Is there a gap in a four-state chain with the moves 01 ↔ 20, 03 ↔ 30 and 13 ↔ 32?

Each site of an infinite chain has the states |0⟩, |1⟩, |2⟩, |3⟩, and H = Σhᵢ, where hᵢ acts on 2 consecutive sites as P₁ + P₂ + P₃ + P₄, with orthogonal projectors on
P₁: |01⟩ − |20⟩
P₂: |03⟩ − 3|30⟩
P₃: |13⟩ − |32⟩
P₄: |23⟩
Bound Δ, the infimum of the positive spectrum over all finite defects and domain walls between zero-energy states.

Lower bounds on the levels εₘ are rounded down.

The moves conserve the counts N(1) + N(2) and N(3). Up to period 3, the repeating patterns on which no term acts are 0, 1, 2, 3, 12, 021, 112 and 122.

On 3 sites, h₁+h₂ splits the strings on which it acts into connected classes:
001 020 (and 5 more with this spectrum): [[1,−1], [−1,1]]/2, eigenvalues 0, 1
003 030 300 (and 1 more with this spectrum): [[1,−3,0], [−3,10,−3], [0,−3,9]]/10, eigenvalues 0, 7/10, 13/10
011 201 220 (and 1 more with this spectrum): [[1,−1,0], [−1,2,−1], [0,−1,1]]/2, eigenvalues 0, 1/2, 3/2
013 032 203 230 302: [[10,−5,−5,0,0], [−5,6,0,0,−3], [−5,0,6,−3,0], [0,0,−3,19,0], [0,−3,0,0,9]]/10, characteristic polynomial (x − 1)(400x⁴ − 1600x³ + 1900x² − 600x + 9), eigenvalues 0.0158, 0.470, 1, 1.53, …
023 (and 4 more with this spectrum): 1
031 103 130 301 320: [[1,0,0,−3,0], [0,1,−3,0,0], [0,−3,14,0,−5], [−3,0,0,14,−5], [0,0,−5,−5,10]]/10, characteristic polynomial x(20x² − 30x + 1)(20x² − 50x + 21), eigenvalues 0, (15 − √205)/20, (25 − √205)/20, (15 + √205)/20, (25 + √205)/20
133 323 (and 1 more with this spectrum): [[1,−1], [−1,3]]/2, characteristic polynomial 2x² − 4x + 1, eigenvalues (2 − √2)/2, (2 + √2)/2

Lower bounds. Let εₘ be the least nonzero level of m consecutive terms with open ends. Terms more than 1 apart commute, so their products are ≥ 0, and ‖h‖ ≤ 1. Squaring the block and adding its translates, as Knabe did, then gives Δ ≥ (mεₘ − 1)/(m − 1), which no length below makes positive. A semidefinite program also looks for a γ for which H² − γH splits into positive m-term pieces and positive distant products, so Δ ≥ γ.
m | largest matrix | εₘ ≥ | in the class of | unknowns in the program | γ | seconds
2 | 5 | 0.0157 | 013 | 4 | fails (≈ −0.69) | 0.02
3 | 10 | 0.00157 | 0031 | 54 | fails (≈ −0.15) | 0.07
4 | 22 | 0.00003 | 00331 | 487 | fails (≈ −0.048) | 0.3
5 | 54 | 0.0000008 | 003331 | – | not run | 0.2

Upper bounds. H maps a finite defect in such patterns only to other shapes and positions of it, and any positive level among these is at least Δ (z is the Bloch phase per step, tried at ±1). A search of hundreds of defects for low levels gave these examples:
- …000 1 000… and …000 2 000… form a closed class, which stays in place. On it 2H = [[1,−1], [−1,1]]. Here there is 1 zero mode, and the next level is 1.
- …000 3 000… only hops, in steps of 1. On it 10H = 10 − 3z − 3z⁻¹. At z = 1 this is 2/5.
- …111 3 222… only hops, in steps of 1. On it 2H = 2 − z − z⁻¹. Its rank is 0 at z = 1 but 1 at z = −1. So a band rises continuously from zero, as about 0.50 times the squared change in wave number.

Hence Δ = 0, and no block of any length could give a positive bound.